Casimir inequalities for a spin-(1, ½, ½, 1, ½) Heisenberg strip with five sites and one pentagon per cell

Each cell n ∈ ℤ has spins aₙ, bₙ, cₙ, dₙ and fₙ of lengths 1, ½, ½, 1 and ½ (ħ = 1), and

H = Σₙ [aₙ·bₙ + dₙ·fₙ + aₙ·cₙ + cₙ·dₙ + bₙ·fₙ + fₙ·bₙ₊₁].

Bound the ground-state energy per cell, e, in exact rationals by adding angular momenta.

Bounds and percentage ranges are rounded outwards (lower ends down, upper ends up), but a fraction's decimal after ≈ is rounded to the nearest. The gap and percentages come from the printed bounds.

Averaged over n, let x = ⟨aₙ·bₙ + dₙ·fₙ⟩/2, y = ⟨aₙ·cₙ + cₙ·dₙ⟩/2, z = ⟨bₙ·fₙ⟩ and u = ⟨fₙ·bₙ₊₁⟩, so that e = 2x + 2y + z + u. A block here is two groups of spins, with one coupling inside each and one between them. The pairs in a group of total length A add up to [A(A + 1) − Σs(s + 1)]/2, and groups of lengths A ≥ B have a scalar product in [−B(A + 1), AB]. A block's lowest level, averaged over its images under the lattice's symmetries, is a linear inequality on the means, and a linear program combines these.

Single bonds give x ≥ −1, y ≥ −1, z ≥ −3/4 and u ≥ −3/4, so e ≥ −2 − 2 − 3/4 − 3/4 = −11/2 = −5.5.

Blocks of three spins:
- f₁·(b₁ + d₁) ≥ −½×(3/2 + 1), so x + z ≥ −5/4 (the last optimum had −7/4).
- b₂·(f₁ + a₂) ≥ −½×(3/2 + 1), so x + u ≥ −5/4 (was −7/4).
- c₁·(a₁ + d₁) ≥ −½×(2 + 1), so y ≥ −3/4 (was −1).
Then e = (x + z) + (x + u) + 2y ≥ −5/4 − 5/4 − 3/2 = −4. An optimal point is x = −3/4, y = −3/4, z = −1/2, u = −1/2. Such blocks of four, five or six gain nothing in x, y, z and u alone.

Bring in the uncoupled p = ⟨aₙ·fₙ + bₙ·dₙ⟩/2 and q = ⟨aₙ·dₙ⟩, which must cancel in the end:
- f₁·(b₁ + d₁ + b₂) ≥ −½×(2 + 1), so x + z + u ≥ −3/2 (was −7/4).
- With b₁ + d₁ of length ½ or 3/2, 3 f₁·(b₁ + d₁) + b₁·d₁ is at least −9/4 − 1 = −13/4 or −15/4 + 1/2 = −13/4, so 3x + 3z + p ≥ −13/4.
- With b₁ + f₁ of length 0 or 1, (a₁ + d₁)·(b₁ + f₁) + 3 b₁·f₁ is at least 0 − 9/4 = −9/4 or −3 + 3/4 = −9/4, so 2x + 3z + 2p ≥ −9/4.
- With a₁ + b₁ and d₁ + f₁ of lengths (½, ½), (½, 3/2), (3/2, ½) or (3/2, 3/2), −3 (a₁ + b₁)·(d₁ + f₁) + a₁·b₁ + 3 d₁·f₁ is at least −3/4 − 1 − 3 = −19/4, −9/4 − 1 + 3/2 = −7/4, −9/4 + 1/2 − 3 = −19/4 or −27/4 + 1/2 + 3/2 = −19/4, so 4x − 3z − 6p − 3q ≥ −19/4.
- With a₁ + d₁ of length 0, 1 or 2, 4 c₁·(a₁ + d₁) + a₁·d₁ is at least 0 − 2 = −2, −4 − 1 = −5 or −6 + 1 = −5, so 8y + q ≥ −5.
Then e = (3/8)(x + z + u) + (1/12)(3x + 3z + p) + (5/24)(2x + 3z + 2p) + (1/12)(4x − 3z − 6p − 3q) + (5/8)(x + u) + (1/4)(8y + q) ≥ −9/16 − 13/48 − 15/32 − 19/48 − 25/32 − 5/4 = −179/48 ≈ −3.7292. An optimal point is x = −7/8, y = −65/96, z = −1/4, u = −3/8, p = 1/8, q = 5/12.

Bring in the uncoupled r = ⟨dₙ·bₙ₊₁ + fₙ·aₙ₊₁⟩/2 and t = ⟨bₙ·bₙ₊₁ + fₙ·fₙ₊₁⟩/2, which must cancel in the end:
- With b₁ + d₁ + b₂ of length 0, 1 or 2, 4 f₁·(b₁ + d₁ + b₂) + b₁·d₁ + b₁·b₂ + d₁·b₂ is at least 0 − 7/4 = −7/4, −4 − 3/4 = −19/4 or −6 + 5/4 = −19/4, so 4x + 4z + 4u + p + r + t ≥ −19/4.
- With b₁ + d₁ of length ½ or 3/2, −3 b₂·(b₁ + d₁) + b₁·d₁ is at least −3/4 − 1 = −7/4 or −9/4 + 1/2 = −7/4, so p − 3r − 3t ≥ −7/4.
Then e = (1/8)(4x + 4z + 4u + p + r + t) + (1/6)(3x + 3z + p) + (1/12)(2x + 3z + 2p) + (1/12)(4x − 3z − 6p − 3q) + (1/2)(x + u) + (1/4)(8y + q) + (1/24)(p − 3r − 3t) ≥ −19/32 − 13/24 − 3/16 − 19/48 − 5/8 − 5/4 − 7/96 = −11/3 ≈ −3.6667. An optimal point is x = −1, y = −2/3, z = −1/12, u = −1/4, p = 0, q = 1/3, r = 1/2, t = 1/12.

All two-group blocks of up to six among seven consecutive spins (ordered a₁, b₁, c₁, d₁, f₁, a₂, …), with 19 unknowns, give e ≥ −3.6611 from 11 inequalities, a separate certificate that is not printed. The uncoupled p, q, r and t were picked with hindsight, by trying subsets of the means in this program's certificate.

From above, take products of blocks in which two groups at full length are coupled to their least total spin. The projection theorem gives the moments, and a bond between blocks has their product. Periods of 1 and 2 cells were searched.
- Single spins, repeated every two cells: point a₁, d₁, b₂, c₂, f₂ up and b₁, c₁, f₁, a₂, d₂ down. Then x = −1/2, y = −1/2, z = 1/4 and u = −1/4, so e ≤ −2.
- Pairs, repeated every two cells: couple a₁ with b₁ to total spin ½, pointing up, so that ⟨a₁·b₁⟩ = −1, ⟨aᶻ₁⟩ = 2/3 and ⟨bᶻ₁⟩ = −1/6; likewise d₁ with f₁, pointing up; likewise a₂ with b₂, pointing down; likewise d₂ with f₂, pointing down; point c₂ up and c₁ down. Then x = −1, y = −1/3, z = 1/36 and u = −1/36, so e ≤ −8/3 ≈ −2.6667.
- Up to five spins, repeated every two cells: couple a₁ with b₁ + c₁ (spin 1) to a singlet, so that, for example, ⟨a₁·b₁⟩ = −1; couple d₁ + b₂ (spin 3/2) with f₁ + a₂ (spin 3/2) to a singlet, so that, for example, ⟨d₁·a₂⟩ = −5/3, ⟨f₁·b₂⟩ = −5/12 and ⟨d₁·f₁⟩ = −5/6; couple c₂ + f₂ (spin 1) with d₂ to a singlet, so that, for example, ⟨c₂·d₂⟩ = −1. Then x = (−2×1 − 2×5/6)/4 = −11/12, y = (2×0 − 2×1)/4 = −1/2, z = 0 and u = (−5/12 + 0)/2 = −5/24, so e ≤ −73/24 ≈ −3.0417.

Numerically, locally translation-invariant density matrices on 9 spins certify e ≥ −3.477 (1 s for the best cluster tried), and a matrix-product state of bond dimension 32 certifies e ≤ −3.458 (2 s). The gap between the rational bounds −3.6611 (from all two-group blocks) and −73/24 is 0.619, about 18% of |e| ≈ 3.458. By the numerical bounds, the rational lower bound's own error is 29 to 33% of that gap.

The matrix-product state has x = −0.929, y = −0.677, z = −0.025, u = −0.222, p = −0.088, q = 0.453, r = 0.296 and t = −0.009 (uncertified). Its excess over −11/3 is the sum of each inequality's slack times its multiplier:

inequality | slack | multiplier | product
4x + 4z + 4u + p + r + t ≥ −19/4 | 0.245 | 1/8 | 0.031
3x + 3z + p ≥ −13/4 | 0.300 | 1/6 | 0.050
2x + 3z + 2p ≥ −9/4 | 0.141 | 1/12 | 0.012
4x − 3z − 6p − 3q ≥ −19/4 | 0.278 | 1/12 | 0.023
x + u ≥ −5/4 | 0.099 | 1/2 | 0.050
8y + q ≥ −5 | 0.037 | 1/4 | 0.009
p − 3r − 3t ≥ −7/4 | 0.801 | 1/24 | 0.033

These products, from the rounded means, add up to 0.208.

With coupling J on the u bonds, e = 2x + 2y + z + Ju. Leaving out the uncoupled pairs, the inequalities above give:

J | optimal x, y, z, u | e ≥
0 to 2 | −1, −3/4, −1/4, −1/4 | −15/4 − (1/4)J
2 to 4 | −1/2, −3/4, −1/4, −3/4 | −11/4 − (3/4)J